The saturation field of a Heisenberg magnet on a graph of six sites and eleven bonds

Site i has spin sᵢ and spin vector Sᵢ (ħ = 1). When −BΣᵢ Sᵢᶻ is added, the fully polarized state is a ground state exactly when B ≥ B*. Enclose B* for
  (a) H = 2S₁·S₂ + 2S₂·S₃ + 2S₂·S₄ + 2S₂·S₅ + 2S₂·S₆ + 3S₃·S₄ + 3S₃·S₅ + 3S₃·S₆ + 3S₄·S₅ + 3S₄·S₆ + 3S₅·S₆, with spin 1/2 on sites 1 and 2; 5/2 on sites 3, 4, 5 and 6
  (b) H = 4S₁·S₂ + S₂·S₃ + S₂·S₄ + S₂·S₅ + S₂·S₆ + 4S₃·S₄ + 4S₃·S₅ + 4S₃·S₆ + 4S₄·S₅ + 4S₄·S₆ + 4S₅·S₆, with spin 1 on sites 1 and 2; 1/2 on sites 3, 4, 5 and 6
  (c) H = S₁·S₂ + S₂·S₃ + S₂·S₄ + S₂·S₅ + S₂·S₆ + S₃·S₄ + S₃·S₅ + S₃·S₆ + S₄·S₅ + S₄·S₆ + S₅·S₆, with all spins 1/2
  (d) H = 3S₁·S₂ + 2S₂·S₃ + 2S₂·S₄ + 2S₂·S₅ + 2S₂·S₆ + 3S₃·S₄ + 3S₃·S₅ + 3S₃·S₆ + 3S₄·S₅ + 3S₄·S₆ + 3S₅·S₆, with all spins 1/2

Bounds are rounded outwards (lower ones down, upper ones up). Percentages come from the rounded numbers as printed.

(a) Put nᵢ = sᵢ − Sᵢᶻ ≥ 0 and let J be the couplings. Counted from the polarized state, the energy is Σ Jnᵢnⱼ + Σ (B − Σⱼ Jsⱼ)nᵢ plus the transverse exchange. With |A|² = A†A, that exchange is the cross part of W/2, where
  W = (1/15)|30S₁⁺ + S₂⁺|² + (1/3)|2S₂⁺ + 3S₃⁺ + 3S₄⁺ + 3S₅⁺ + 3S₆⁺|² + (93/5)|S₂⁺|².
The rest of W is Σ κᵢSᵢ⁻Sᵢ⁺, and Sᵢ⁻Sᵢ⁺ = nᵢ(2sᵢ + 1 − nᵢ) ≤ 2sᵢnᵢ. Both W and Σ Jnᵢnⱼ are nonnegative and can be dropped. So no number of flips lowers the energy once B ≥ Σⱼ Jsⱼ + κᵢsᵢ at every site:
site | Σⱼ Jsⱼ | κᵢ | field
1 | 1 | 60 | 31
2 | 21 | 1/15 + 4/3 + 93/5 = 20 | 31
3 | 47/2 | 3 | 31
4 | 47/2 | 3 | 31
5 | 47/2 | 3 | 31
6 | 47/2 | 3 | 31
So B* ≤ 31.

One magnon, made by Σ uᵢSᵢ⁻, lowers the energy if B < Σ Jsᵢsⱼ(uᵢ − uⱼ)²/Σ sᵢuᵢ². With u = (0, 0, 1, −1, −1, 1),
  B* ≥ [10·1² + 75·2²]/[10·1²] = 31. The bounds meet, so B* = 31.

(b) Now
  W = (1/22)|11S₁⁺ + 8S₂⁺|² + (1/5)|S₂⁺ + 5S₃⁺ + 4S₄⁺ + 4S₅⁺ + 4S₆⁺|² + (1/45)|S₂⁺ + 9S₄⁺ + 4S₅⁺ + 4S₆⁺|² + (1/117)|S₂⁺ + 13S₅⁺ + 4S₆⁺|² + (1/221)|S₂⁺ + 17S₆⁺|² + (133/374)|S₂⁺|².
It is enough that B reach these fields:
site | Σⱼ Jsⱼ | κᵢ | field
1 | 4 | 11/2 | 19/2
2 | 6 | 32/11 + 1/5 + 1/45 + 1/117 + 1/221 + 133/374 = 7/2 | 19/2
3 | 7 | 5 | 19/2
4 | 7 | 16/5 + 9/5 = 5 | 19/2
5 | 7 | 16/5 + 16/45 + 13/9 = 5 | 19/2
6 | 7 | 16/5 + 16/45 + 16/117 + 17/13 = 5 | 19/2
So B* ≤ 19/2.

With u = (−6, 8, −1, −1, −1, −1),
  B* ≥ [4·14² + 2·9²]/[6² + 8² + 2·1²] = 473/51 ≥ 9.2745.

Hence 9.2745 ≤ B* ≤ 9.5, a gap of 2.4% of the lower bound. Numerically (uncertified) B* ≈ 9.2749, so the upper bound has over 99% of the slack.

(c) Now
  W = (1/5)|5S₁⁺ + S₂⁺|² + (1/2)|S₂⁺ + 2S₃⁺ + S₄⁺ + S₅⁺ + S₆⁺|² + (1/30)|3S₂⁺ + 5S₄⁺ + 5S₅⁺ + 5S₆⁺|² + (1/6)|2S₄⁺ − S₅⁺ − S₆⁺|² + (1/2)|S₅⁺ − S₆⁺|².
It is enough that B reach these fields:
site | Σⱼ Jsⱼ | κᵢ | field
1 | 1/2 | 5 | 3
2 | 5/2 | 1/5 + 1/2 + 3/10 = 1 | 3
3 | 2 | 2 | 3
4 | 2 | 1/2 + 5/6 + 2/3 = 2 | 3
5 | 2 | 1/2 + 5/6 + 1/6 + 1/2 = 2 | 3
6 | 2 | 1/2 + 5/6 + 1/6 + 1/2 = 2 | 3
So B* ≤ 3.

With u = (−1, 5, −1, −1, −1, −1),
  B* ≥ [(5/4)·6²]/[(5/2)·1² + (1/2)·5²] = 3. The bounds meet, so B* = 3.

(d) Now
  W = (1/11)|11S₁⁺ + 3S₂⁺|² + (1/3)|2S₂⁺ + 3S₃⁺ + 3S₄⁺ + 3S₅⁺ + 3S₆⁺|² + (28/33)|S₂⁺|².
It is enough that B reach these fields:
site | Σⱼ Jsⱼ | κᵢ | field
1 | 3/2 | 11 | 7
2 | 11/2 | 9/11 + 4/3 + 28/33 = 3 | 7
3 | 11/2 | 3 | 7
4 | 11/2 | 3 | 7
5 | 11/2 | 3 | 7
6 | 11/2 | 3 | 7
So B* ≤ 7.

With u = (0, 0, 1, −1, 0, 0),
  B* ≥ [4·1² + (3/4)·2²]/[1²] = 7. The bounds meet, so B* = 7.